Blume–Emery–Griffiths model on the A15 lattice, with J₁, J₂, J₃, K₁ and D

The infinite A15 lattice has sites (0,0,0), (2,2,2) of type A and (0,2,−1), (2,−1,0), (2,1,0), (0,2,1), (−1,0,2), (1,0,2) of type B, repeated with periods (4,0,0), (0,4,0) and (0,0,4), with metric R² = x² + y² + z². Each site has a spin S = 0 or ±1, and H = Σ J SᵢSⱼ + Σ K Sᵢ²Sⱼ² + Σ D Sᵢ², counting each pair once, with couplings labelled by symmetry class.

class | R² | example | pairs per site
1 | 4 | (2,−1,0) to (2,1,0), B–B | 3/4
2 | 5 | (0,0,0) to (2,1,0), A–B | 3
3 | 6 | (2,1,0) to (0,2,1), B–B | 3

Bound the ground-state energy per site, E₀, for (J₁, J₂, J₃, K₁, D) = (10, 4, 7, −5, 16), (3, 1, 2, 1, 3) and (5, −1, 2, 5, −1).

With spatial averages Q = ⟨S²⟩, C = ⟨SᵢSⱼ⟩ and X = ⟨Sᵢ²Sⱼ²⟩, the energy per site is E = (3/4)J₁C₁ + 3J₂C₂ + 3J₃C₃ + (3/4)K₁X₁ + (1/4)DQ_A + (3/4)DQ_B. An inequality that holds in every state of a small cluster can be averaged over all the cluster's symmetry images. That makes it a linear constraint on these moments in any configuration, periodic or not. Below, a, b, c, … are the values on a cluster's sites, in order, and brackets give the classes of their pairs. Each step adds a constraint that the last optimum violates, and minimizes E again. The steps were picked from a wider search, with the final certificate known.

For (10, 4, 7, −5, 16), E = 4Q_A + 12Q_B + (15/2)C₁ + 12C₂ + 21C₃ − (15/4)X₁. Term by term, E ≥ −177/4 at the moments (Q_A, Q_B, C₁, C₂, C₃, X₁) = (0, 0, −1, −1, −1, 1).
On the pair a (0,0,0), b (2,1,0) [types AB; in class 2], b² + ab ≥ 0 in all 3² states, so L₁ = Q_B + C₂ ≥ 0. It was −1 at the last optimum; now linear programming gives E ≥ −129/4 at (0, 0, −1, 0, −1, 1).
On (2,−1,0), (2,1,0) [types BB; in class 1], a² + b² − 2a²b² ≥ 0 in all 3² states, so L₂ = Q_B − X₁ ≥ 0. It was −1, but (0, 1, −1, −1, −1, 1) still reaches −129/4.
On the sites of L₁, a² + ab ≥ 0 in all 3² states, so L₃ = Q_A + C₂ ≥ 0. It was −1; now E ≥ −57/2 at (0, 0, −1, 0, −1, 0).
On the sites of L₂, ab + a²b² ≥ 0 in all 3² states, so L₄ = C₁ + X₁ ≥ 0. It was −1; now E ≥ −113/4 at (1, 1, −1, −1, −1, 1).
On the equilateral triangle a (2,1,0), b (0,2,1), c (1,0,2) [types BBB; all pairs in class 3], ab + ac + bc ≥ −1 in all 3³ states, so L₅ = 1 + 3C₃ ≥ 0. It was −2; now E ≥ −57/4 at (1, 1, −1, −1, −1/3, 1).
On the tetrahedron a (2,−1,0), b (0,0,0), c (2,1,0), d (1,0,2) [types BABB], add these lines, whose means follow the arrows:
  2b² → 2Q_A
  a² + c² → 2Q_B
  ac → C₁
  2(ab + bc + bd) → 6C₂
  ad + cd → 2C₃
  −a²c² → −X₁
Over 3⁴ states the least sum is 0, so L₆ = 2Q_A + 2Q_B + C₁ + 6C₂ + 2C₃ − X₁ ≥ 0. It was −14/3; now E ≥ −17/3 at (0, 0, 0, 1/9, −1/3, 0).
On the sites of L₅, a² + b² + c² + 2ab + 2ac + 2bc ≥ 0 in all 3³ states, so L₇ = Q_B + 2C₃ ≥ 0. It was −2/3; now E ≥ −31/6 at (0, 2/3, −2/3, 1/9, −1/3, 2/3).
On the tetrahedron a (2,−1,0), b (2,1,0), c (1,0,2), d (3,0,2) [types BBBB], add:
  a² + b² + c² + d² → 4Q_B
  2(ab + cd) → 4C₁
  2(ac + ad + bc + bd) → 8C₃
Over 3⁴ states the least sum is 0, so L₈ = Q_B + C₁ + 2C₃ ≥ 0. It was −2/3; now E ≥ −3/2 at (0, 2/3, 0, 0, −1/3, 2/3).
The certificate is E + 3/2 = (7/4)L₂ + (3/2)L₅ + 2L₆ + (3/4)L₇ + (11/2)L₈, in which no term is negative. From above, a search of periodic cells suggests S = −1 where 2x + y + z ≡ 1, 3 mod 8; S = +1 for 5, 7; otherwise S = 0 (16-site cell). Per cell SᵢSⱼ sums to 0 over 12, 0 over 48 and −16 over 48 pairs, which matches the optimum, so E₀ = −3/2.
Relative to the ordering energy (a uniformly random configuration’s energy minus this one’s), 9 + 3/2 = 21/2, the gap went 407%, 293%, 293%, 257%, 255%, 121%, 40%, 35%, 0, and dropping one constraint reopens it to 5.6% (L₂), 7.1% (L₅), 74% (L₆), 4.8% (L₇) or 35% (L₈). For general couplings the multipliers are (D − 12J₂ − 12K₁)/16 on L₂, (3D − 12J₂)/8 on L₃, (2J₃ − K₁ − D)/2 on L₅, (12J₂ − D)/16 on L₆, (3K₁ + 3D − 3J₁)/4 on L₇ and (12J₁ − 12J₂ + D)/16 on L₈. Varying K₁ alone, the proof holds for −6 ≤ K₁ ≤ −8/3. Below −6 the structure is beaten by S = 0 at (0,0,0), (2,−2,2), (2,2,2), (0,0,4); S = −1 at (3,0,−2), (0,2,−1), (2,−1,0), (0,2,1), (3,0,2), (2,1,4); otherwise S = +1, with periods (4,0,0), (0,4,4), (0,4,−4) (16-site cell), with moments (0, 1, −1/3, 0, −1/3, 1).

For (3, 1, 2, 1, 3), E = (3/4)Q_A + (9/4)Q_B + (9/4)C₁ + 3C₂ + 6C₃ + (3/4)X₁. With L₁ to L₈, E ≥ −13/12 at (1, 2/3, 0, −4/9, −1/3, 0).
On the tetrahedron a (2,−1,0), b (0,0,0), c (2,1,0), d (1,0,2) [types BABB; ac in class 1; ab, bc, bd in 2; ad, cd in 3], 2b² + 2d² + 2ab + ac + 2ad + 2bc + 4bd + 2cd + a²c² ≥ 0 in all 3⁴ states, so L₉ = 2Q_A + 2Q_B + C₁ + 8C₂ + 4C₃ + X₁ ≥ 0. It was −14/9; now E ≥ −1/2 at (0, 2/3, 0, 0, −1/3, 0).
On the sites of L₂, −a² − b² + a²b² ≥ −1 in all 3² states, so L₁₀ = 1 − 2Q_B + X₁ ≥ 0. It was −1/3; now E ≥ −3/8 at (0, 1/2, 0, 0, −1/4, 0).
The certificate is E + 3/8 = (3/8)L₇ + (15/8)L₈ + (3/8)L₉ + (3/8)L₁₀. Take S = −1 at (1,0,−2), (−2,−1,0), (2,5,0), (0,2,1), (3,0,2), (0,−2,3); S = +1 at (0,−2,−1), (2,1,0), (−2,3,0), (−1,0,2), (1,4,2), (0,2,5); otherwise S = 0, with periods (4,4,4), (4,−4,4), (−4,4,4) (32-site cell). Per cell SᵢSⱼ sums to 0 over 24, 0 over 96 and −24 over 96 pairs, which matches the optimum, so E₀ = −3/8.
Relative to the ordering energy, 7/3 + 3/8 = 65/24, the gap went 26%, 4.6%, 0, and dropping one constraint reopens it to 2.3% (L₇), 38% (L₈), 18% (L₉) or 4.6% (L₁₀). The simpler choice of S = 0 everywhere has moments (0, 0, 0, 0, 0, 0), so the certificate's nonzero term is L₁₀ = 1, and it lies (3/8)·1 = 3/8 above the lower bound.

For (5, −1, 2, 5, −1), E = −(1/4)Q_A − (3/4)Q_B + (15/4)C₁ − 3C₂ + 6C₃ + (15/4)X₁. With L₁ to L₁₀, E ≥ −41/8 at (1, 1/2, 0, 1, −1/4, 0).
On (0,0,0), (2,1,0), (0,2,1) [types ABB; ab, ac in 2; bc in 3], −ab − ac + bc ≥ −1 in all 3³ states, so L₁₁ = 1 − 2C₂ + C₃ ≥ 0. It was −5/4; now E ≥ −13/4 at (1, 1/2, 0, 3/8, −1/4, 0).
On a (0,2,−1), b (2,−1,0), c (0,0,0), d (2,1,0), e (2,3,0), f (0,2,1), g (−1,0,2), k (1,0,2), l (3,0,2), m (2,2,2), o (0,2,3) [types BBABBBBBBAB], add:
  c² + m² → 2Q_A
  6(d² + f² + k²) + 2(a² + b² + e² + g² + l² + o²) → 30Q_B
  7(af + bd + de + fo + gk + kl) → 42C₁
  −2(ac + bc + cg + em + lm + mo) − 5(cd + cf + ck + dm + fm + km) → −42C₂
  8(df + dk + fk) + 7(ad + bk + dl + ef + fg + ko) + 6(ae + bl + go) → 84C₃
  2(a²f² + b²d² + d²e² + f²o² + g²k² + k²l²) → 12X₁
  ab + ag + bg + el + eo + lo − (ak + bf + dg + do + ek + fl) → 0, in a further class 6, with R² = 14
Over 3¹¹ states the least sum is −10, so L₁₂ = 5 + Q_A + 15Q_B + 21C₁ − 21C₂ + 42C₃ + 6X₁ ≥ 0. It was −39/8; now E ≥ −143/56 at (1, 1/2, 0, 19/42, −2/21, 0).
On a cluster of 11 sites, optimized weights (not listed), checked on all 3¹¹ states, give L₁₃ = 20 + 8Q_A + 40Q_B + 27C₁ − 120C₂ + 160C₃ + 27X₁ ≥ 0. It was −452/21; now E ≥ −481/200 at (1, 91/150, −16/75, 13/75, −59/300, 16/75).
The certificate is E + 481/200 = (1289/800)L₄ + (13/20)L₈ + (7/5)L₁₀ + (1/20)L₁₂ + (13/800)L₁₃ + (43/100)(1 − Q_A). Take S = −1 at (0,0,−4), (0,2,−3), (−1,0,−2), (−2,2,−2), (2,2,−2), (1,4,−2), (0,0,0), (2,1,0), (−2,3,0), (0,4,0), (0,−2,1), (0,2,1), (5,0,2), (−2,2,2), (2,2,2), (3,4,2), (4,0,4), (2,1,4), (−2,3,4), (0,−2,5), (0,2,7); S = +1 at (2,3,−4), (0,−2,−3), (2,−2,−2), (3,0,−2), (0,2,−1), (−2,−1,0), (4,0,0), (2,5,0), (4,−2,1), (4,2,1), (−2,−2,2), (2,−2,2), (1,0,2), (−1,4,2), (0,0,4), (0,4,4), (2,5,4), (0,2,5), (1,0,6), (2,2,6), (0,0,8); otherwise S = 0, with periods (8,0,0), (0,8,0), (4,4,8) (64-site cell). Per cell SᵢSⱼ sums to −4 over 48, 24 over 192 and −40 over 192 pairs, and the moments are (1, 13/24, −1/12, 1/8, −5/24, 1/12), so −481/200 ≤ E₀ ≤ −73/32. The gap, (13/20)·(1/24) + (1/20)·(3/2) + (13/800)·(4/3) = 99/800, comes from L₈ = 1/24, L₁₂ = 3/2 and L₁₃ = 4/3. The search did not close it.
Relative to the ordering energy, 1 + 73/32 = 105/32, the gap went 87%, 30%, 8.3%, 3.8%, and dropping one constraint widens it to 31% (L₄), 6.0% (L₈), 33% (L₁₀), 11% (L₁₂) or 8.3% (L₁₃). The simpler choice of S = +1 at (3,0,−2), (0,2,−1), (−2,−1,0), (0,0,0), (2,5,0), (4,2,1), (1,0,2), (−2,2,2), (2,2,2); S = −1 at (−1,0,−2), (2,2,−2), (4,0,0), (2,1,0), (−2,3,0), (0,4,0), (0,−2,1), (2,−2,2), (5,0,2), (0,2,3), (0,0,4); otherwise S = 0, with periods (4,4,4), (4,−4,4), (−4,4,4) (32-site cell) has moments (1, 1/2, 0, 0, −1/4, 0), so the certificate's nonzero terms are L₁₂ = 3 and L₁₃ = 8, and it lies (1/20)·3 + (13/800)·8 = 7/25 above the lower bound.

The searches whose results were kept took 0.7 s.